The lowest σ level of CH⁶⁺ at R = 0.52, by local energies

In atomic units and in the 3D continuum, one electron has h = −∇²/2 − 6/r₁ − 1/r₂, with the two centres fixed 0.52 apart. Bound its lowest energy E.

Final and intermediate bounds are rounded outwards (lower ones down, upper ones up), with their coefficients and those of P rounded in the safe direction. Gaps come from the printed bounds.

1. The united atom. Giving the centres 6/7 and 1/7 of the kinetic energy makes h an average of two atoms of charge 7: E ≥ −7²/2 = −24.5.

2. Separation. Put ξ = (r₁ + r₂)/0.52, η = (r₂ − r₁)/0.52, x = (1 − η)/2 and ψ = (ξ + c)^σ·e^(βη − pξ)P(x), with σ = 3.64/(2p) − 1. Then hψ/ψ + 2p²/0.52² = (GP/P − f)/(2r₁r₂), where y = 1/(ξ + c),
f = σ[2pc + σ + 1 − 2(p(c² − 1) + cσ)y + (σ − 1)(c² − 1)y²] and GP = x(1 − x)(4(p² − β²)P + 4βP′ − P″) + (1 − 2x)((2β − 2.6)P − P′).
By Barta's inequality, P > 0 and GP ≥ P·max f prove that h is at least −2p²/R², with R the distance between the centres. P comes from the power series, and a polynomial is nonnegative on [0, 1] if its coefficients' running sums are.
At p = 1.656, σ = 3.64/3.312 − 1 ≈ 0.099034, and c = 0.97 gives f ≤ 0.4271 + 0.0004y + 0.0053y² ≤ 0.4287 for 0 < y ≤ 1/1.97.
With β = 1.2, P = 1 − 0.63x + 0.43x² has GP − 0.4287P = 0.0013 + 0.001425x + 0.71842828x² + 1.56590464x³ − 2.24001792x⁴, with running sums 0.0013, 0.002725, 0.72115328, 2.28705792, 0.04704.
So E ≥ −2·1.656²/0.52² ≥ −20.2836.
At p = 1.6431, σ = 3.64/3.2862 − 1 ≈ 0.10766, and c = 0.97 gives f ≤ 0.46244 − 0.00157y + 0.00568y² ≤ 0.46311 for 0 < y ≤ 1/1.97.
With β = 1.1, P = 1 − 0.8632x + 0.4949x² − 0.122x³ + 0.0727x⁴ has GP − 0.46311P = 0.00009 + 0.000066992x − 0.000127710808x² + 0.001567308564x³ + 0.507396672564x⁴ − 0.061121197332x⁵ − 0.433227328988x⁶, with running sums 0.00009, 0.000156992, 0.000029281192, 0.001596589756, 0.50899326232, 0.447872064988, 0.014644736.
So E ≥ −2·1.6431²/0.52² ≥ −19.9688.
At p = 1.642, σ = 3.64/3.284 − 1 ≈ 0.10840, and c = 0.97 gives f ≤ 0.46548 − 0.00175y + 0.00572y² ≤ 0.46607 for 0 < y ≤ 1/1.97.
With β = 1.2, P = 1 − 0.6661x + 0.3347x² − 0.0492x³ + 0.0427x⁴ + 0.0162x⁵ + 0.0145x⁶ has GP − 0.46607P = 0.00003 + 0.000045227x + 0.0004470094x² + 0.0001263688x³ + 0.0002333726x⁴ + 0.0010155524x⁵ + 0.501468601x⁶ − 0.4203419152x⁷ − 0.072857512x⁸, with running sums 0.00003, 0.000075227, 0.0005222364, 0.0006486052, 0.0008819778, 0.0018975302, 0.5033661312, 0.083024216, 0.010166704.
So E ≥ −2·1.642²/0.52² ≥ −19.9421.

3. A trial state. Take e^(−1.6ξ)Y with Y = 1 + 1.4η + 1.3η² + 0.7η³. The volume element is (ξ² − η²)dξ dη. So for charges Z₁ and Z₂ and a decay rate w in ξ, ⟨h⟩ = 2⟨w²(ξ² − 1) + (1 − η²)Y′²/Y² − R(Z₁ + Z₂)ξ − R(Z₁ − Z₂)η⟩/(R²⟨ξ² − η²⟩), with separate averages over ξ and η. The weight e^(−3.2ξ) on ξ > 1 gives ⟨ξ⟩ = 21/16 and ⟨ξ²⟩ = 233/128. Also
Y² = 1 + 2.8η + 4.56η² + 5.04η³ + 3.65η⁴ + 1.82η⁵ + 0.49η⁶ and (1 − η²)Y′² = 1.96 + 7.28η + 10.68η² + 3.64η³ − 8.23η⁴ − 10.92η⁵ − 4.41η⁶.
The weight Y² has mean 3.32 on |η| < 1, and gives ⟨η⟩ = 1651/2490, ⟨η²⟩ = 14342/26145 and ⟨(1 − η²)Y′²/Y²⟩ = 811/830. So
⟨h⟩ ≈ 2(1.6²·0.820313 + 0.9771084 − 3.64·1.3125 − 2.6·0.6630522)/(0.52²(1.820313 − 0.5485561)), and ⟨h⟩ ≤ −19.9156.

Result: −19.9421 ≤ E ≤ −19.9156. Relative to the trial state's total binding, 19.9156, the gaps are 23.0% (united atom), 1.8% (P of degree 2), 0.27% (P of degree 4) and 0.13% (P of degree 6). Numerical separation gives −19.9323 (uncertified), 0.0098 above the lower bound and 0.0167 below the upper. At p = 1.642, the best functions of ξ and η would have max f ≈ 0.465839 and min GP/P ≈ 0.467502 (uncertified), where the proof has 0.46607 for both.
With the centres' own energy 6/0.52, the total lies between −8.4037 and −8.3771, at least 9.5963 above the separated limit −18.

Second case. One electron has h = −∇²/2 − 6/r₁ − 1/r₂, with the two centres fixed 0.77 apart.

1. The united atom. As in the last case.

2. Separation. Put ξ = (r₁ + r₂)/0.77, η = (r₂ − r₁)/0.77, x = (1 − η)/2 and ψ = (ξ + c)^σ·e^(βη − pξ)P(x), with σ = 5.39/(2p) − 1. Then hψ/ψ + 2p²/0.77² = (GP/P − f)/(2r₁r₂), where y = 1/(ξ + c),
f = σ[2pc + σ + 1 − 2(p(c² − 1) + cσ)y + (σ − 1)(c² − 1)y²] and GP = x(1 − x)(4(p² − β²)P + 4βP′ − P″) + (1 − 2x)((2β − 3.85)P − P′).
At p = 2.406, σ = 5.39/4.812 − 1 ≈ 0.12012, and c = 0.977 gives f ≤ 0.6993 − 0.0019y + 0.0049y² ≤ 0.6996 for 0 < y ≤ 1/1.977.
With β = 1.8, P = 1 − 0.95x + 0.71x² has GP − 0.6996P = 0.0004 + 0.017464x + 0.2938632x² + 7.05527104x³ − 7.23869424x⁴, with running sums 0.0004, 0.017864, 0.3117272, 7.36699824, 0.128304.
So E ≥ −2·2.406²/0.77² ≥ −19.5272.
At p = 2.395, σ = 5.39/4.79 − 1 ≈ 0.12526, and c = 0.976 gives f ≤ 0.7266 − 0.0021y + 0.0052y² ≤ 0.7269 for 0 < y ≤ 1/1.976.
With β = 1.8, P = 1 − 0.977x + 0.612x² − 0.145x³ + 0.164x⁴ has GP − 0.7269P = 0.0001 + 0.0021313x − 0.0007285x² + 0.0035854x³ + 3.3445247x⁴ − 1.5561131x⁵ − 1.6373924x⁶, with running sums 0.0001, 0.0022313, 0.0015028, 0.0050882, 3.3496129, 1.7934998, 0.1561074.
So E ≥ −2·2.395²/0.77² ≥ −19.3491.
At p = 2.394, σ = 5.39/4.788 − 1 ≈ 0.12573, and c = 0.976 gives f ≤ 0.7291 − 0.0023y + 0.0053y² ≤ 0.7293 for 0 < y ≤ 1/1.976.
With β = 1.8, P = 1 − 0.98x + 0.6x² − 0.17x³ + 0.11x⁴ + 0.05x⁵ has GP − 0.7293P = 0.0007 + 0.008658x + 0.01783088x² + 0.09909252x³ − 0.07572988x⁴ + 2.92821932x⁵ − 2.37289664x⁶ − 0.4982472x⁷, with running sums 0.0007, 0.009358, 0.02718888, 0.1262814, 0.05055152, 2.97877084, 0.6058742, 0.107627.
So E ≥ −2·2.394²/0.77² ≥ −19.3329.

3. A trial state. Take e^(−2.33ξ)Y with Y = 1 + 2.3η + 4η² + 2.8η³. The weight e^(−4.66ξ) on ξ > 1 gives ⟨ξ⟩ = 283/233 and ⟨ξ²⟩ = 82589/54289. Also
Y² = 1 + 4.6η + 13.29η² + 24η³ + 28.88η⁴ + 22.4η⁵ + 7.84η⁶ and (1 − η²)Y′² = 5.29 + 36.8η + 97.35η² + 97.6η³ − 32.08η⁴ − 134.4η⁵ − 70.56η⁶.
The weight Y² has mean 12.326 on |η| < 1, and gives ⟨η⟩ = 14300/18489, ⟨η²⟩ ≈ 0.6480739 and ⟨(1 − η²)Y′²/Y²⟩ = 10622/6163. So
⟨h⟩ ≈ 2(2.33²·0.521284 + 1.723511 − 5.39·1.214592 − 3.85·0.7734329)/(0.77²(1.521284 − 0.6480739)), and ⟨h⟩ ≤ −19.2026.

Result: −19.3329 ≤ E ≤ −19.2026. Relative to the trial state's total binding, 19.2026, the gaps are 27.6% (united atom), 1.7% (P of degree 2), 0.76% (P of degree 4) and 0.68% (P of degree 5). Numerical separation gives −19.3039 (uncertified). At p = 2.394, the best functions of ξ and η would have max f ≈ 0.72914 and min GP/P ≈ 0.73654 (uncertified), where the proof has 0.7293 for both.
With the centres' own energy 6/0.77, the total lies between −11.5407 and −11.4103, at least 6.4593 above the separated limit −18.

Third case. One electron has h = −∇²/2 − 6/r₁ − 1/r₂, with the two centres fixed 1.1 apart.

1. The united atom. As in the last case.

2. Separation. Put ξ = (r₁ + r₂)/1.1, η = (r₂ − r₁)/1.1, x = (1 − η)/2 and ψ = (ξ + c)^σ·e^(βη − pξ)P(x), with σ = 7.7/(2p) − 1. Then hψ/ψ + 2p²/1.1² = (GP/P − f)/(2r₁r₂), where y = 1/(ξ + c),
f = σ[2pc + σ + 1 − 2(p(c² − 1) + cσ)y + (σ − 1)(c² − 1)y²] and GP = x(1 − x)(4(p² − β²)P + 4βP′ − P″) + (1 − 2x)((2β − 5.5)P − P′).
At p = 3.43, σ = 7.7/6.86 − 1 ≈ 0.12245, and c = 0.98 gives f ≤ 0.961 + 0.004y + 0.005y² ≤ 0.965 for 0 < y ≤ 1/1.98.
With β = 2.8, P = 1 − 0.9x + 1.1x² has GP − 0.965P = 0.035 − 0.0019x + 10.71926x² + 6.5392x³ − 17.26956x⁴, with running sums 0.035, 0.0331, 10.75236, 17.29156, 0.022.
So E ≥ −2·3.43²/1.1² ≥ −19.4462.
At p = 3.396, σ = 7.7/6.792 − 1 ≈ 0.13369, and c = 0.98 gives f ≤ 1.0414 + 0.0010y + 0.0046y² ≤ 1.0431 for 0 < y ≤ 1/1.98.
With β = 2.8, P = 1 − 0.95x + 0.73x² + 0.23x³ has GP − 1.0431P = 0.0069 + 0.007209x − 0.0004278x² + 18.58881052x³ − 15.159632x⁴ − 3.39739072x⁵, with running sums 0.0069, 0.014109, 0.0136812, 18.60249172, 3.44285972, 0.045469.
So E ≥ −2·3.396²/1.1² ≥ −19.0626.
At p = 3.385, σ = 7.7/6.77 − 1 ≈ 0.13737, and c = 0.98 gives f ≤ 1.0677 − 0.0001y + 0.0047y² ≤ 1.0689 for 0 < y ≤ 1/1.98.
With β = 2.8, P = 1 − 0.97x + 0.6x² − 0.11x³ + 0.26x⁴ has GP − 1.0689P = 0.0011 + 0.008733x − 0.004953x² + 0.093032x³ + 10.038327x⁴ − 6.345027x⁵ − 3.762954x⁶, with running sums 0.0011, 0.009833, 0.00488, 0.097912, 10.136239, 3.791212, 0.028258.
So E ≥ −2·3.385²/1.1² ≥ −18.9393.

3. A trial state. Take e^(−3.3ξ)Y with Y = 1 + 2η + 4η² + 9η³ + 6.4η⁴. The weight e^(−6.6ξ) on ξ > 1 gives ⟨ξ⟩ = 38/33 and ⟨ξ²⟩ = 1469/1089. Also
Y² = 1 + 4η + 12η² + 34η³ + 64.8η⁴ + 97.6η⁵ + 132.2η⁶ + 115.2η⁷ + 40.96η⁸ and (1 − η²)Y′² = 4 + 32η + 168η² + 502.4η³ + 966.6η⁴ + 848η⁵ − 483.24η⁶ − 1382.4η⁷ − 655.36η⁸.
The weight Y² has mean 2608/63 on |η| < 1, and gives ⟨η⟩ = 5493/6520, ⟨η²⟩ ≈ 0.7344283 and ⟨(1 − η²)Y′²/Y²⟩ = 87781/32600. So
⟨h⟩ ≈ 2(3.3²·0.348944 + 2.692669 − 7.7·1.151515 − 5.5·0.8424847)/(1.1²(1.348944 − 0.7344283)), and ⟨h⟩ ≤ −18.8488.

Result: −18.9393 ≤ E ≤ −18.8488. Relative to the trial state's total binding, 18.8488, the gaps are 30.0% (united atom), 3.2% (P of degree 2), 1.1% (P of degree 3) and 0.48% (P of degree 4). Numerical separation gives −18.9104 (uncertified). At p = 3.385, the best functions of ξ and η would have max f ≈ 1.06861 and min GP/P ≈ 1.07916 (uncertified), where the proof has 1.0689 for both.
With the centres' own energy 6/1.1, the total lies between −13.4848 and −13.3942, at least 4.5152 above the separated limit −18.